Quantum free energy of two trapped particles with a double-well bond at T = 1/2

With ħ and Boltzmann's constant 1, H = (p_x² + p_y²)/2 + V on the whole plane, and V = 2x² + 2y² − (9/4)(x − y)² + (1/8)(x − y)⁴. Bound F = −T ln Z, where Z = tr e^(−H/T).

Bounds are rounded outwards (lower ones down, upper ones up), and the gaps between them come from the printed numbers, unless stated otherwise.

Expanded, V = (1/8)x⁴ − (1/2)x³y + (3/4)x²y² − (1/2)xy³ + (1/8)y⁴ − (1/4)x² + (9/2)xy − (1/4)y².

Take a Gaussian state centred at (−1, 1) with covariances [9/40, 1/20; 1/20, 9/40] in position and [11/9, −2/9; −2/9, 11/9] in momentum. By Wick, ⟨x⁴⟩ ≈ 2.501875, ⟨x³y⟩ ≈ −1.49125, ⟨x²y²⟩ ≈ 1.30563, ⟨xy³⟩ ≈ −1.49125, ⟨y⁴⟩ ≈ 2.501875, ⟨x²⟩ ≈ 1.2250, ⟨xy⟩ ≈ −0.9500 and ⟨y²⟩ ≈ 1.2250, so ⟨H⟩ ≈ 1.22222 + 0.31273 + 0.74563 + 0.97922 + 0.74563 + 0.31273 − 0.30625 − 4.27500 − 0.30625 ≈ −0.5693. The covariances' product has eigenvalues (n + ½)² = 91/360, 11/40, and those Bose occupations give the entropy S = Σ[(n + 1)ln(n + 1) − n ln n] ≈ 0.1344. Any state has ⟨H⟩ − TS ≥ F (Gibbs–Bogoliubov), so F ≤ −0.6365.

Oscillator states |n,m⟩ of frequencies 12/5 and 12/5 about (19/20, −19/20) have ⟨H⟩ ≈ 0.032552n² + 0.13021nm + 0.032552m² + 2.3216n + 2.3216m − 0.59443, whose lowest values are −0.594, 1.760, 1.760, 4.179, 4.179, 4.244. By Peierls's inequality their Boltzmann factors sum to at most Z, so all those with n, m ≤ 17 together give F ≤ −0.6034.

From below, V = (21/20)x² + (19/10)xy + (21/20)y² − 169/50 + P with P = (1/8)(x² − 2xy + y² − 26/5)² ≥ 0. Dropping P lowers every level, and leaves a harmonic well with floor −169/50, Hessian [21/10, 19/10; 19/10, 21/10] and ω² = 1/5, 4. The floor plus Σ T ln(2 sinh(ω/2T)), about −3.38000 − 0.03923 + 0.99076, gives F ≥ −2.4285.

Golden–Thompson, tr e^(A+B) ≤ tr e^A e^B, puts F above its classical value: Z ≤ (T/2π) ∫e^(−V/T). The first factor is 0.07958, and interval arithmetic puts the integral at most 534.7, so F ≥ −1.8754.

Jensen's inequality for paths about their centroid (Feynman–Hibbs) smears V with variance 1/(12T) = 1/6 into (1/8)x⁴ − (1/2)x³y + (3/4)x²y² − (1/2)xy³ + (1/8)y⁴ + 4xy − 1/24. The same formula then bounds Z from below, with an integral of at least 70.48, so F ≤ −0.8621.

Another split, picked for its gap in a larger basis, is V = (7/4)x² + (1/2)xy + (7/4)y² − 8 + P with P = (1/8)(x² − 2xy + y² − 8)². Now keep P, and let Π project on the harmonic well's states of few quanta. The levels of ΠHΠ bound F from above. Replacing P by the smaller PΠ(ΠPΠ)⁻¹ΠP (Bazley–Fox) bounds it from below, and changes only finitely many harmonic levels, so the rest sum exactly. Gaps are relative to the estimated mean energy above V's minimum, Δ ≈ 2.52.
quanta | states | F ≥ | F ≤ | gap/Δ | time
1 | 3 | −3.152 | 0.446 | 143% | <0.01 s
2 | 6 | −1.904 | −0.345 | 62% | <0.01 s
4 | 15 | −1.062 | −0.954 | 4.3% | <0.01 s
6 | 28 | −1.043 | −0.994 | 1.9% | 0.01 s
8 | 45 | −1.0293 | −1.0243 | 0.20% | 0.01 s
12 | 91 | −1.02810 | −1.02772 | 0.015% | 0.03 s
16 | 153 | −1.027993 | −1.027961 | 0.0013% | 0.07 s
22 | 276 | −1.0279865 | −1.0279859 | 2.4×10⁻⁵% | 0.3 s
With 28 states the first levels lie in [−0.72, −0.68], [−0.65, −0.57], [1.28, 1.33], [1.29, 1.39], [1.35, 1.43], [2.22, 2.41]. With the first split, 45 states would leave an unrounded gap of 20% of Δ. That split's harmonic bound beats the first row's lower bound.

These are the bounds on F over a range of temperatures, with each simple method's parameters chosen anew.
T | harmonic: F ≥ | classical: F ≥ | 276 states | Gaussian: F ≤ | Peierls: F ≤ | Hibbs: F ≤
1 | −3.237 | −2.062 | [−1.601, −1.600] | −0.831 | −0.790 | −1.567
1/2 | −2.429 | −1.876 | [−1.028, −1.027] | −0.636 | −0.603 | −0.862
1/4 | −2.177 | −2.149 | [−0.842, −0.841] | −0.626 | −0.596 | −0.222
1/8 | −2.097 | −2.463 | [−0.759, −0.758] | −0.626 | −0.596 | 0.759